A ladder of bounds on the lowest ¹A₁, ³B₂ and ¹B₂ levels of Li₂H₂⁶⁺ (R × 3R/2 rectangle, R = 1.25 bohr)

Two electrons move in the continuum around fixed nuclei: Li(1), Li(2), H(1) and H(2) go round a rectangle, whose side Li(1)–Li(2) is R and whose side Li(2)–H(1) is 3R/2, where R = 1.25. In atomic units Ĥ = h₁ + h₂ + 1/r₁₂, with h = −∇²/2 − 3/r_Li(1) − 3/r_Li(2) − 1/r_H(1) − 1/r_H(2). Energies omit the nuclear repulsion, 1/1.25 + 9/1.25 + 2·3/1.875 + 2·3/2.253 ≈ 13.863. The point group is C2v, with Li(1) at (0, −0.63, −0.47), Li(2) at (0, 0.63, −0.47), H(1) at (0, 0.63, 1.41) and H(2) at (0, −0.63, 1.41). In each of the sectors ¹A₁ (totally symmetric), ³B₂ (transforming like y) and ¹B₂, the levels are E₀ ≤ E₁ ≤ …, with each multiplet counted once. Enclose E₀.

Bounds are rounded outwards (lower ones and ρ down, upper ones up). Percentage gaps come from the printed numbers.

The simplest bound unites the centres. With the hydrogen-like g_A = −∇²/2 − 8/r_A, h = (3/8)g_Li(1) + (3/8)g_Li(2) + (1/8)g_H(1) + (1/8)g_H(2), so dropping the repulsion and filling each g's shells gives at least −64 for singlets (1s²) and −40 for triplets (1s 2s). The states of h below −2.72 are counted by the eigenvalues above 1 of its Birman–Schwinger kernel. Expanding that in 1540 Sturmians, with a bound on the rest, shows that eigenvalue number 12 is at most 0.956, so there are only 11: 5×a₁ + 3×b₂ + 2×b₁ + a₂. Gaussian orbitals |i⟩ approximate those, and 4×a₁ + b₁ + 2×b₂ + a₂ more allow for correlation. Bounds on their residuals prove h ≥ Σ eᵢ|i⟩⟨i| − 2.72(1 − P), where P projects on all 19. These are the main ones used below, with their radius about the centre of charge, their mean inverse distance from each kind of centre (which shows where they sit) and their e:

orbital | √⟨r²⟩ | ⟨1/r_Li(1)⟩ | ⟨1/r_H(1)⟩ | e
1a₁ | 0.872 | 1.89 | 0.50 | −8.374
1b₂ | 0.966 | 2.03 | 0.49 | −7.266
2a₁ | 1.29 | 0.77 | 0.93 | −4.683
3a₁ | 1.7 | 0.78 | 0.61 | −3.673
2b₂ | 1.7 | 0.67 | 0.83 | −3.482
3b₂ | 2.1 | 0.72 | 0.38 | −2.885

¹A₁ has 9·10/2 (a₁⊗a₁) + 5·6/2 (b₂⊗b₂) + 3·4/2 (b₁⊗b₁) + 2·3/2 (a₂⊗a₂) = 69 configurations. ³B₂ has 9·5 (a₁⊗b₂) + 3·2 (b₁⊗a₂) = 51 configurations. ¹B₂ has 9·5 (a₁⊗b₂) + 3·2 (b₁⊗a₂) = 51 configurations. Without repulsion a configuration has its bare energy, the sum of its e. A state with an electron outside P is only known to lie above −8.374 − 2.72 = −11.094, a ceiling on every bound from these orbitals. Bazley's projection restores part of the repulsion: by Cauchy–Schwarz, 1/r₁₂ is at least the operator that is (Q r₁₂ Q)⁻¹ on a set Q of configurations and 0 elsewhere, so that replacement lowers every level.

Alone in Q, a configuration is lifted by 1/⟨r₁₂⟩, which is less than its true ⟨1/r₁₂⟩, while the others stay at their bare energies. The lowest few are:

sector | configuration | bare | ⟨r₁₂⟩ | bare + 1/⟨r₁₂⟩ | ⟨1/r₁₂⟩
¹A₁ | (1a₁)² | −8.374 − 8.374 = −16.748 | 0.9606 | −15.71 | 1.42
¹A₁ | (1b₂)² | −7.266 − 7.266 = −14.532 | 1.072 | −13.60 | 1.41
¹A₁ | 1a₁ 2a₁ | −8.374 − 4.683 = −13.057 | 1.546 | −12.41 | 0.825
¹A₁ | 1a₁ 3a₁ | −8.374 − 3.673 = −12.047 | 1.653 | −11.44 | 0.820
³B₂ | 1a₁ 1b₂ | −8.374 − 7.266 = −15.640 | 1.344 | −14.90 | 0.824
³B₂ | 1b₂ 2a₁ | −7.266 − 4.683 = −11.949 | 1.656 | −11.35 | 0.703
³B₂ | 1a₁ 2b₂ | −8.374 − 3.482 = −11.856 | 1.913 | −11.33 | 0.610
³B₂ | 1a₁ 3b₂ | −8.374 − 2.885 = −11.259 | 1.937 | −10.74 | 0.620
¹B₂ | 1a₁ 1b₂ | −8.374 − 7.266 = −15.640 | 0.7018 | −14.22 | 1.94
¹B₂ | 1b₂ 2a₁ | −7.266 − 4.683 = −11.949 | 1.640 | −11.34 | 0.765
¹B₂ | 1a₁ 2b₂ | −8.374 − 3.482 = −11.856 | 1.901 | −11.33 | 0.663
¹B₂ | 1a₁ 3b₂ | −8.374 − 2.885 = −11.259 | 1.924 | −10.74 | 0.689

With Q made of all configurations of the lowest orbitals (12 s in all), each sector's first two levels are bounded as follows:

orbitals | size of Q in ¹A₁ | E₀ ≥ | E₁ ≥ | size of Q in ³B₂ | E₀ ≥ | E₁ ≥ | size of Q in ¹B₂ | E₀ ≥ | E₁ ≥
1 | 1 | −15.707 | −14.532 | 0 | −15.640 | −11.949 | 0 | −15.640 | −11.949
2 | 2 | −15.647 | −13.439 | 1 | −14.897 | −11.949 | 1 | −14.216 | −11.949
3 | 4 | −15.643 | −13.438 | 2 | −14.896 | −11.856 | 2 | −14.210 | −11.856
4 | 5 | −15.639 | −13.436 | 2 | −14.896 | −11.856 | 2 | −14.210 | −11.856
6 | 10 | −15.629 | −13.424 | 6 | −14.893 | −11.381 | 6 | −14.193 | −11.395
11 | 25 | −15.610 | −13.377 | 17 | −14.870 | −11.374 | 17 | −14.147 | −11.389
15 | 45 | −15.586 | −13.338 | 31 | −14.853 | −11.358 | 31 | −14.120 | −11.377
19 | 69 | −15.555 | −13.263 | 51 | −14.840 | −11.352 | 51 | −14.018 | −11.372

For a normalized ψ of K symmetrized correlated Gaussians, λ = ⟨Ĥ⟩ is an upper bound and r = (Ĥ − λ)ψ is the residual. If λ < ρ ≤ E₁, then (Ĥ − E₀)(Ĥ − ρ) ≥ 0, which gives Temple's E₀ ≥ λ − ‖r‖²/(ρ − λ). Even with half its kinetic energy, h is certified to stay above −14.2. So with T the electrons' kinetic energy and any s > 0, Ĥ + c ≥ (T + s)/2 for c = 28.4 + s/2. Dividing the product by Ĥ + c discounts the residual's short wavelengths, and gives the weighted bound E₀ ≥ λ − μ(ρ + c)/(ρ − λ) for a certified μ ≥ 2⟨r|(T + s)⁻¹|r⟩. Both norms are rounded up far enough to cover the rounding of λ.

¹A₁ has ρ = −13.263, s = 5 and c = 30.9:

K | λ | ‖r‖² | μ | Temple's bound | weighted bound | seconds
4 | −15.411 | 27.3 | 0.185 | −28.2 | −16.931 | 0.1
8 | −15.478 | 16.4 | 0.0481 | −22.89 | −15.861 | 0.3
16 | −15.4959 | 8.23 | 0.00845 | −19.19 | −15.5627 | 0.7
32 | −15.49936 | 3.75 | 0.00110 | −17.18 | −15.50804 | 1.6
64 | −15.49976 | 1.54 | 0.000136 | −16.189 | −15.50084 | 5.1
128 | −15.499816 | 0.666 | 1.36×10⁻⁵ | −15.798 | −15.499924 | 15
256 | −15.4998205 | 0.342 | 1.92×10⁻⁶ | −15.653 | −15.4998357 | 51

In the last row ρ − λ = 2.2368205, so the weighted bound subtracts 1.92×10⁻⁶·17.637/2.2368205 ≤ 0.0000152.

³B₂ has ρ = −11.352, s = 5 and c = 30.9:

K | λ | ‖r‖² | μ | Temple's bound | weighted bound | seconds
2 | −14.627 | 45.7 | 0.421 | −28.6 | −17.140 | 0.03
4 | −14.774 | 28.3 | 0.111 | −23.05 | −15.409 | 0.08
8 | −14.817 | 13.5 | 0.0220 | −18.72 | −14.942 | 0.2
16 | −14.8256 | 8.01 | 0.00391 | −17.14 | −14.8477 | 0.4
32 | −14.82710 | 2.51 | 0.000483 | −15.550 | −14.82982 | 0.9
64 | −14.827278 | 1.03 | 4.92×10⁻⁵ | −15.124 | −14.827555 | 3.2
128 | −14.8272947 | 0.491 | 5.65×10⁻⁶ | −14.969 | −14.8273265 | 11

In the last row ρ − λ = 3.4752947, so the weighted bound subtracts 5.65×10⁻⁶·19.548/3.4752947 ≤ 0.0000318.

¹B₂ has ρ = −11.372, s = 5 and c = 30.9:

K | λ | ‖r‖² | μ | Temple's bound | weighted bound | seconds
4 | −13.773 | 26.2 | 0.143 | −24.7 | −14.937 | 0.07
8 | −13.824 | 18.7 | 0.0421 | −21.46 | −14.160 | 0.1
16 | −13.8409 | 7.85 | 0.00779 | −17.03 | −13.9026 | 0.3
32 | −13.84395 | 3.05 | 0.00125 | −15.08 | −13.85383 | 1.1
64 | −13.84443 | 1.18 | 0.000162 | −14.322 | −13.84571 | 3.1
128 | −13.844485 | 0.624 | 1.71×10⁻⁵ | −14.097 | −13.844621 | 12
256 | −13.8444906 | 0.296 | 3.05×10⁻⁶ | −13.965 | −13.8445147 | 45

In the last row ρ − λ = 2.4724906, so the weighted bound subtracts 3.05×10⁻⁶·19.528/2.4724906 ≤ 0.0000241.

Here are the lower bounds together. In brackets is each one's gap to the best upper bound, relative to the ionization energy (the ion's ground energy, from a separate trial function, less this level's upper bound: −8.374 + 15.499 = 7.125 for ¹A₁, −8.374 + 14.827 = 6.453 for ³B₂, −8.374 + 13.844 = 5.470 for ¹B₂).

method | ¹A₁ | ³B₂ | ¹B₂
united centres | −64 (681%) | −40 (390%) | −64 (917%)
bare | −16.748 (18%) | −15.640 (13%) | −15.640 (33%)
Bazley, one configuration | −15.707 (2.9%) | −14.897 (1.1%) | −14.216 (6.8%)
Bazley, 19 orbitals | −15.555 (0.77%) | −14.840 (0.20%) | −14.018 (3.2%)
Temple | −15.653 (2.1%) | −14.969 (2.2%) | −13.965 (2.2%)
weighted | −15.4998357 (0.00021%) | −14.8273265 (0.00049%) | −13.8445147 (0.00044%)
E₀ ∈ | [−15.4998357, −15.4998205] | [−14.8273265, −14.8272947] | [−13.8445147, −13.8444906]

³B₂ − ¹A₁ is in [0.6724940, 0.6725410], and the first row whose bound on ³B₂ proves that order is "Bazley, one configuration". ¹B₂ − ¹A₁ is in [1.6553058, 1.6553451], and the first row whose bound on ¹B₂ proves that order is "Bazley, one configuration". Adding at least 13.862 for the centres puts ¹A₁ above −1.638, at least 7.362 above separated ground-state Li²⁺ + Li²⁺ + H⁺ + H⁺ (−9/2 − 9/2 = −9). Adding at least 13.862 for the centres puts ³B₂ above −0.966, at least 8.034 above separated ground-state Li²⁺ + Li²⁺ + H⁺ + H⁺. The lowest triplet is ³B₂, as the same methods give ³A₁ ≥ −12.397, ³B₁ ≥ −11.803 and at least −11.094 in every other sector. The last trial functions have these means, which are not bounds (Σ runs over the electrons, and equivalent centres are averaged):

state | kinetic energy | r₁₂ | 1/r₁₂ | Σ1/r_Li(1) | Σ1/r_H(1)
¹A₁ | 7.715 | 1.14 | 1.108 | 3.720 | 1.002
³B₂ | 9.718 | 1.38 | 0.799 | 3.894 | 0.990
¹B₂ | 8.355 | 0.810 | 1.657 | 3.644 | 0.997